A quadrilateral in the magnetic field B = 2.5

The vertices are (0, 0), (5, 0), (4, 3) and (0, 1). Bound the lowest eigenvalue λ₁ of the continuum (−i∇ − A)², with curl A = B and hard walls.

Bounds, including that on |A|, are rounded outwards (lower ones down, upper ones up). Percentages come from the printed bounds.

The flux is 2.5×9.5/2π = 3.78 quanta. Take A = B(0.1x − 0.7y + 0.5, 0.3x − 0.1y − 0.9).

corner | A/B | squared
(0, 0) | (0.5, −0.9) | 1.06
(5, 0) | (1, 0.6) | 1.36
(4, 3) | (−1.2, 0) | 1.44
(0, 1) | (−0.2, −1) | 1.04

So |A| ≤ 1.2B, and by the triangle inequality no √λₙ moves faster than 1.2 per unit of B. If the bound so carried for level n exceeds Ritz value n − 1, Lehmann–Goerisch restores tight lower bounds below n. Each step thus spends at least one level. At B = 0, where Lehmann–Goerisch starts the chain from Liu's bound on a higher level, 2.6238 ≤ λ₁ ≤ 2.6239. Each row carries one bound to the next field, checks it against the Ritz value below it, and encloses λ₁ there.

at the old B | new B | carried bound | Ritz | λ₁
λ₃₀ ≥ 49.16 | 0.02 | (√49.16 − 0.024)² ≥ 48.82 | λ₂₉ ≤ 47.47 | 2.623 to 2.624
λ₂₈ ≥ 45.89 | 0.04 | (√45.89 − 0.024)² ≥ 45.56 | λ₂₇ ≤ 44.74 | 2.624 to 2.625
λ₂₇ ≥ 44.24 | 0.08 | (√44.24 − 0.048)² ≥ 43.60 | λ₂₆ ≤ 42.87 | 2.624 to 2.625
λ₂₆ ≥ 42.46 | 0.16 | (√42.46 − 0.096)² ≥ 41.21 | λ₂₅ ≤ 40.82 | 2.626 to 2.627
λ₂₄ ≥ 39.62 | 0.2 | (√39.62 − 0.048)² ≥ 39.01 | λ₂₃ ≤ 38.43 | 2.628 to 2.629
λ₂₃ ≥ 38.16 | 0.32 | (√38.16 − 0.144)² ≥ 36.40 | λ₂₂ ≤ 36.05 | 2.636 to 2.637
λ₂₁ ≥ 35.64 | 0.46 | (√35.64 − 0.168)² ≥ 33.66 | λ₂₀ ≤ 33.31 | 2.649 to 2.650
λ₁₉ ≥ 32.47 | 0.52 | (√32.47 − 0.072)² ≥ 31.65 | λ₁₈ ≤ 31.31 | 2.656 to 2.657
λ₁₈ ≥ 31.10 | 0.6 | (√31.10 − 0.096)² ≥ 30.03 | λ₁₇ ≤ 29.67 | 2.667 to 2.668
λ₁₇ ≥ 29.51 | 0.76 | (√29.51 − 0.192)² ≥ 27.46 | λ₁₆ ≤ 27.20 | 2.693 to 2.694
λ₁₆ ≥ 27.09 | 0.84 | (√27.09 − 0.096)² ≥ 26.09 | λ₁₅ ≤ 25.78 | 2.708 to 2.709
λ₁₅ ≥ 25.69 | 0.92 | (√25.69 − 0.096)² ≥ 24.72 | λ₁₄ ≤ 24.45 | 2.724 to 2.725
λ₁₄ ≥ 24.40 | 0.96 | (√24.40 − 0.048)² ≥ 23.92 | λ₁₃ ≤ 23.77 | 2.733 to 2.734
λ₁₃ ≥ 23.66 | 1.12 | (√23.66 − 0.192)² ≥ 21.82 | λ₁₂ ≤ 21.62 | 2.773 to 2.774
λ₁₂ ≥ 21.57 | 1.28 | (√21.57 − 0.192)² ≥ 19.82 | λ₁₁ ≤ 19.69 | 2.818 to 2.819
λ₁₁ ≥ 19.64 | 1.36 | (√19.64 − 0.096)² ≥ 18.79 | λ₁₀ ≤ 18.53 | 2.843 to 2.844
λ₁₀ ≥ 18.50 | 1.5 | (√18.50 − 0.168)² ≥ 17.08 | λ₉ ≤ 16.84 | 2.890 to 2.891
λ₉ ≥ 16.82 | 1.68 | (√16.82 − 0.216)² ≥ 15.09 | λ₈ ≤ 14.87 | 2.956 to 2.957
λ₈ ≥ 14.85 | 1.76 | (√14.85 − 0.096)² ≥ 14.11 | λ₇ ≤ 13.90 | 2.988 to 2.989
λ₇ ≥ 13.88 | 2.02 | (√13.88 − 0.312)² ≥ 11.65 | λ₆ ≤ 11.60 | 3.100 to 3.101
λ₆ ≥ 11.58 | 2.16 | (√11.58 − 0.168)² ≥ 10.46 | λ₅ ≤ 10.29 | 3.166 to 3.167
λ₅ ≥ 10.28 | 2.38 | (√10.28 − 0.264)² ≥ 8.656 | λ₄ ≤ 8.538 | 3.278 to 3.279
λ₄ ≥ 8.534 | 2.5 | (√8.534 − 0.144)² ≥ 7.713 | λ₃ ≤ 6.478 | 3.34338 to 3.34339

After 23 steps with 811 quintic functions (9.5 s), 3.34338 ≤ λ₁ ≤ 3.34339, a width of 0.0014% of the magnetic shift, which is about 3.34339 − 2.6238 = 0.71959. Also 4.736 ≤ λ₂ ≤ 4.737 and 6.477 ≤ λ₃ ≤ 6.478. The Landau bound λ₁ ≥ B reaches 75% of λ₁, and the diamagnetic bound, which is the field-free 2.6238, reaches 78%. Uncertified, the field-free state has the position covariance C ≈ [0.427, 0.050; 0.050, 0.195], so its shift B² det C/tr C ≈ 0.812 in the best linear gauge is 1.13 times the true one.